Hydrogen in a three-quarter ball: hypervirial bounds

In atomic units, H = −½∇² − 1/r acts in the 3D continuum region r < 2, 0 < φ < 3π/2, with ψ = 0 at r = 2 and ψ = 0 on the flat part of the boundary. The wave function is regular at r = 0. Use moments of the density to locate E, the lowest level with the angular factor (sin θ)^(2/3) sin(2φ/3), and its force on the wall at r = R = 2, meaning −∂E/∂R at fixed potential. Levels are counted within that sector.

Bounds, including intermediate ones, are rounded outwards (lower ones down, upper ones up), and the e at which the search starts is rounded down. Gaps come from the printed numbers.

With r = 2x and e = 8E, u = r × (radial function) obeys −u″ + Qu = eu, where Q = (10/9)/x² − 4/x. Let ∫u² dx = 1 and w = u′(1)². For g(0) = 0, the commutator with g∂ + ∂g gives ⟨Dg⟩ = g(1)w, where Dg = ½g‴ + 2(e − Q)g′ − Q′g. So
  g = x: w = 2e + 4⟨1/x⟩
  g = x²: w = 4e⟨x⟩ − (20/9)⟨1/x⟩ + 12
  g = x³: w = 6e⟨x²⟩ − 13/9 + 20⟨x⟩
  g = x⁴: w = 8e⟨x³⟩ + (16/3)⟨x⟩ + 28⟨x²⟩
  g = x⁵: w = 10e⟨x⁴⟩ + (190/9)⟨x²⟩ + 36⟨x³⟩
  g = x⁶: w = 12e⟨x⁵⟩ + (440/9)⟨x³⟩ + 44⟨x⁴⟩
  g = x⁷: w = 14e⟨x⁶⟩ + (275/3)⟨x⁴⟩ + 52⟨x⁵⟩
If Dg > 0 inside and g(1) ≤ 0, the two sides have opposite signs, so no level has that e. Dg is linear in e, so checking two energies excludes all between. The windows below are placed knowing the levels, from local-energy bounds.

Removing the wall at r = 2 lowers every level, to the Coulomb level n = 2/3 + 1 = 5/3, so E ≥ −1²/(2·(5/3)²) = −0.1800. The search therefore starts at e = −2.

g = x − 3x² + 2x³ has g(1) = 0 and
  x·Dg = e(2x − 12x² + 12x³) + 32/3 − (350/9)x + 40x².
At e = −2 that is 32/3 − (386/9)x + 64x² − 24x³, which stays above 2.1 on 0 < x < 1, coming closest near x = 0.45.
At e = 1 that is 32/3 − (332/9)x + 28x² + 12x³, which stays above 0.72 on 0 < x < 1, coming closest near x = 0.50.
This excludes −2 ≤ e ≤ 1.

g = 2x + 3x² − 21x³ + 19x⁴ − 3x⁶ has g(1) = 0 and
  x·Dg = e(4x + 12x² − 126x³ + 152x⁴ − 36x⁶) + 4/3 + (199/3)x − (956/3)x² + 532x³ − (440/3)x⁴ − 132x⁵.
At e = 1 that is 4/3 + (211/3)x − (920/3)x² + 406x³ + (16/3)x⁴ − 132x⁵ − 36x⁶, which stays above 1.3 on 0 < x < 1, coming closest near x = 0.
At e = 4 that is 4/3 + (247/3)x − (812/3)x² + 28x³ + (1384/3)x⁴ − 132x⁵ − 144x⁶, which stays above 0.75 on 0 < x < 1, coming closest near x = 0.52.
This excludes 1 ≤ e ≤ 4.

g = x + x² − 114x³ + 503x⁴ − 840x⁵ + 615x⁶ − 166x⁷ has g(1) = 0 and
  x·Dg = e(2x + 4x² − 684x³ + 4024x⁴ − 8400x⁵ + 7380x⁶ − 2324x⁷) + 16/9 + (530/3)x + (1208/3)x² − (10948/3)x³ − (520/3)x⁴ + (35530/3)x⁵ − 8632x⁶.
At e = 17 that is 16/9 + (632/3)x + (1412/3)x² − (45832/3)x³ + (204704/3)x⁴ − (392870/3)x⁵ + 116828x⁶ − 39508x⁷, which stays above 1.7 on 0 < x < 1, coming closest near x = 0.
At e = 24 that is 16/9 + (674/3)x + (1496/3)x² − (60196/3)x³ + (289208/3)x⁴ − (569270/3)x⁵ + 168488x⁶ − 55776x⁷, which stays above 0.021 on 0 < x < 1, coming closest near x = 0.75.
This excludes 17 ≤ e ≤ 24.

Local-energy bounds show that the lowest level is the only one between e = 4 and 17, with the next Δ ≈ 34.1 higher. For each degree of g, linear programs extend chains of excluded windows inwards from those two values until the steps become small, each aimed part of the way to the known level and checked exactly. On what is left, any g with g(1) = 1 puts w between the extremes of Dg.
degree | new windows | e ≥ | e ≤ | gap/Δ | w ≥ | w ≤ | seconds
4 | 0 | 4 | 17 | 0.38 | 15 | 45 | 0.06
6 | 2 | 5 | 17 | 0.35 | 19 | 44 | 0.1
8 | 19 | 8.18 | 8.32 | 0.0041 | 24.87 | 25.15 | 0.5
10 | 13 | 8.244 | 8.267 | 6.7e-4 | 24.996 | 25.042 | 0.4
12 | 20 | 8.25789 | 8.25815 | 7.6e-6 | 25.02390 | 25.02441 | 0.8
The best of these give 1.032236 ≤ E ≤ 1.032269, and the force w/(2R³) = w/16 lies between 1.563993 and 1.564026.

The eigenfunction has e ≈ 8.26, ⟨1/x⟩ ≈ 2.127, ⟨x⟩ ≈ 0.5374 and ⟨x²⟩ ≈ 0.3173 (uncertified), so the first relation reads w ≈ 16.52 + 8.51 ≈ 25.0.